Free energy of the Blume–Capel model on the square lattice

The infinite square lattice has a site at each integer (x,y). Bonds join sites that differ by (1,0) or (0,1). Each site has a spin σ = +1, 0 or −1. The Boltzmann weight has a factor (1/2)^(σᵢσⱼ) for each bond and (1/3)^(σᵢ²) for each site. Bound κ = lim Z^(1/N), where Z sums these weights on a rectangle of N sites with free boundaries. The free energy per site is −kT ln κ.

Bounds are rounded outwards (lower ones down, upper ones up), and the gaps between them come from the printed numbers.

Let λₙ and μₙ be the growth factors of Z per row on an open strip and on a cylinder, with rows of n sites. Building Z column by column instead uses a matrix S that is symmetric, because the weights are mirror symmetric. Rayleigh's principle for S, with half of a strip as trial vector, gives κ^(n−m) ≥ λₙ/λₘ for odd m < n, and tr Sⁿ gives κⁿ ≤ μₙ for even n (Calkin–Wilf).

Each growth factor is the top eigenvalue of a transfer matrix T. Rows equivalent under spatial symmetry or exchanging + with − form one class. Entry (i, j) sums the weights of all rows of class j that can follow one of class i.

Strip of 1, on +, 0: 6T = [5 6; 4 6], so λ₁ = (11 + √97)/12 ≈ 1.7374.
Strip of 2, on ++, +0, +−, 00: 72T = [17 120 32 72; 10 108 40 72; 8 120 68 72; 8 96 32 72] maps (50, 48, 57, 43) to (11530, 11060, 13132, 9928), so 13132/57 ≤ 72λ₂ ≤ 9928/43. Numerically, λ₂ ≈ 3.2021.
Cylinder of 2, joined both ways round, on ++, +0, +−, 00: 144T = [17 240 128 144; 10 216 160 144; 8 240 272 144; 8 192 128 144] maps (40, 41, 53, 36) to (22488, 22920, 29760, 20160), so 22920/41 ≤ 144μ₂ ≤ 22488/40. Numerically, μ₂ ≈ 3.8909.
Strip of 3, on +++, ++0, ++−, +0+, +00, +0−, +−+, +−0, 0+0, 000: 864T = [65 408 160 408 1440 192 320 768 720 864; 34 324 200 240 1296 240 256 864 720 864; 20 300 340 192 1440 408 320 1200 720 864; 34 240 128 408 1440 192 544 960 576 864; 20 216 160 240 1296 240 320 864 576 864; 16 240 272 192 1440 408 256 960 576 864; 20 192 160 408 1440 192 1040 1632 720 864; 16 216 200 240 1296 240 544 1296 720 864; 20 240 160 192 1152 192 320 960 720 864; 16 192 128 192 1152 192 256 768 576 864] maps (21, 20, 23, 22, 19, 21, 28, 23, 19, 17) to (108565, 102146, 119320, 111770, 97828, 106424, 143332, 117608, 98452, 87728), so 106424/21 ≤ 864λ₃ ≤ 119320/23. Numerically, λ₃ ≈ 5.9440.
Cylinder of 3, on +++, ++0, ++−, +00, +0−, 000: 1728T = [65 1224 960 4320 2304 1728; 34 888 1056 4032 2688 1728; 20 792 1680 4320 4032 1728; 20 672 960 3744 2688 1728; 16 672 1344 4032 3552 1728; 16 576 768 3456 2304 1728] maps (31, 31, 38, 29, 34, 26) to (324983, 321958, 396308, 302828, 355024, 271024), so 321958/31 ≤ 1728μ₃ ≤ 324983/31. Numerically, μ₃ ≈ 6.0384.

Each eigenvalue lies between a Rayleigh quotient and the largest ratio (Tv)ᵢ/vᵢ of a positive vector (Collatz–Wielandt), and what follows uses those enclosures unrounded, or the exact values. The table takes the best m, and gives the least gap so far in ln κ over the estimated entropy, Δ ≈ 0.90 per site.
n | m | κ ≥ | κ ≤ | gap/Δ | time
2 | 1 | 1.8430 | 1.9726 | 7.6% | <0.01 s
3 | 1 | 1.8496 | – | 7.2% | <0.01 s
4 | 3 | 1.8587 | 1.8733 | 0.87% | <0.01 s
5 | 3 | 1.8590 | – | 0.85% | <0.01 s
6 | 5 | 1.8594 | 1.8626 | 0.19% | 0.01 s
7 | 5 | 1.8594 | – | 0.19% | <0.01 s
8 | 7 | 1.85949 | 1.86032 | 0.050% | 0.1 s
9 | 7 | 1.85949 | – | 0.050% | 0.08 s
10 | 9 | 1.85950 | 1.85975 | 0.015% | 0.9 s
11 | 9 | 1.85950 | – | 0.015% | 0.9 s
12 | 11 | 1.859502 | 1.859582 | 0.0048% | 12 s

Parity matters here: μ₃^(1/3) = 1.821 is below κ. The trial vector may also weight the states +, 0, − along each side of the strip: (6, 5, 6) lifts √(λ₃/λ₁) from 1.8496 to 1.8572, and (4, 3, 4) lifts √(λ₅/λ₃) from 1.85900 to 1.85945.

Altogether 0.620308 ≤ ln κ ≤ 0.620352. With all weights raised to the powers 1 ∓ 0.02, μ₁₂ gives κ ≤ 1.870193 and κ ≤ 1.849303. As ln κ is convex in that power, chords to κ ≥ 1.859502 bound its slope, the mean log weight per site: −0.287 ≤ ⟨ln w⟩ ≤ −0.274. So the entropy has 0.894 ≤ ln κ − ⟨ln w⟩ ≤ 0.908.